Delsarte–Yudin bounds for 68 axes on ℝP⁶ with the frame potential (1 − r²)⁶

N = 68 undirected axes in ℝ⁷ act as classical particles. Two at an angle θ have the distance r = sin θ. The energy E sums (1 − r²)⁶ over all 2278 pairs, and E₀ is its minimum.

Bounds are rounded outwards (lower ones down, upper ones up). Gaps come from the printed bounds.

With t = cos²θ, a pair has f(t) = t⁶. The zonal polynomials of ℝP⁶ are P₁ = (7t − 1)/6, P₂ = (33t² − 18t + 1)/16, P₃ = (143t³ − 143t² + 33t − 1)/32, P₄ = (4199t⁴ − 6188t³ + 2730t² − 364t + 7)/384, … By the addition theorem, each structure factor S_k = 1 + (1/34) Σ_pairs P_k(t) is a sum of squares. For h = Σ c_k P_k,
E = 2312 c₀ − 34 h(1) + Σ_pairs (f − h) + 34 Σ_(k≥1) c_k S_k,
so E₀ ≥ 2312 c₀ − 34 h(1) if h ≤ f and c₁, c₂, … ≥ 0.

Where should h touch f? The uniform moments are ⟨t^j⟩ = 1/7, 1/21, 5/231, … If S₁ to S_m vanished, a particle's 67 partners would have Σ t^j = 68⟨t^j⟩ − 1 = 61/7, 47/21, 109/231, … up to j = m. Rule m, the Gauss or Radau quadrature for these sums, puts w partners at each root t of a polynomial. As f's derivatives are nonnegative, its Hermite interpolant there is an h ≤ f. Each has c_k ≥ 0, and proves E₀ ≥ 34 Σ w f. The last column is the rule's own 1 + Σ w P_(m+1)(t), which no real configuration can make negative. All entries are calculated from the unrounded t and w.
m | polynomial | t (w) | f(t) | lower bound | S_(m+1)
1 | 469t − 61 | 0.130 (67) | 4.841×10⁻⁶ | 0.011 | −2.3
2 | t(183t − 47) | 0 (33.07), 0.257 (33.93) | 0, 0.0002870 | 0.3310 | 0.46
At m = 3, 165t² − 27t − 2 has a root outside (0, 1). Rule 2 has S₄ = 2.2, S₅ = 0.056, S₆ = 1.4, S₇ = 1.0, S₈ = 0.94, and nothing negative up to k = 14, so by duality those degrees add nothing.

For an explicit h of degree 2, round the nodes to 0, 0.25, 0.25 (doubled where h is tangent). Calculated unrounded and shown to 7 decimals, f's divided differences are
order 0: 0, 0.0002441, 0.0002441
order 1: 0.0009766, 0.0058594
order 2: 0.0195313
h = 0.0009766t + 0.0195313t(t − 0.25)
= −0.0039063t + 0.0195313t²
= 0.000372 + 0.0057833 P₁ + 0.0094697 P₂.
Here f − h = t(t − 0.25)² f⁽³⁾(ξ)/6 ≥ 0, h(1) = 0.015625 and E₀ ≥ 0.328.

The best of 1000 numerical descents has, numerically, 13 kinds of site, with t from 0 to 0.333. Its verified energy gives 0.3310 ≤ E₀ ≤ 0.3970. Relative to the upper bound, the gap is 97% at degree 1 and 17% at 2.

Of the remaining gap of 0.0660, Σ (f − h) supplies 75.7% (all shares are uncertified, and from unrounded values). Here the trial's pairs are assigned to the relaxed optimum's nearest shell in t:
r | partners, relaxed | partners, trial | share of gap
0.862 | 33.9 | 33.88 | 69.9%
1.000 | 33.1 | 33.12 | 5.8%
The S_k supply 24.3%. Forbidding P_k at degree 2 adds the last column to the relative gap. A 0 means zero within the solvers' tolerance.
k | c_k | relaxed S_k | trial S_k | share of gap | loss
1 | 0.00634 | 0 | 0.0065 | 2.1% | 83%
2 | 0.0105 | 0 | 0.041 | 22.2% | 81%

No slack term can exceed the gap, so a ground state has every r ≥ 0.59 (by interval bounds on the last f − h; the trial's least is 0.816) and S₁ ≤ 0.0660/(34c₁) ≤ 0.31.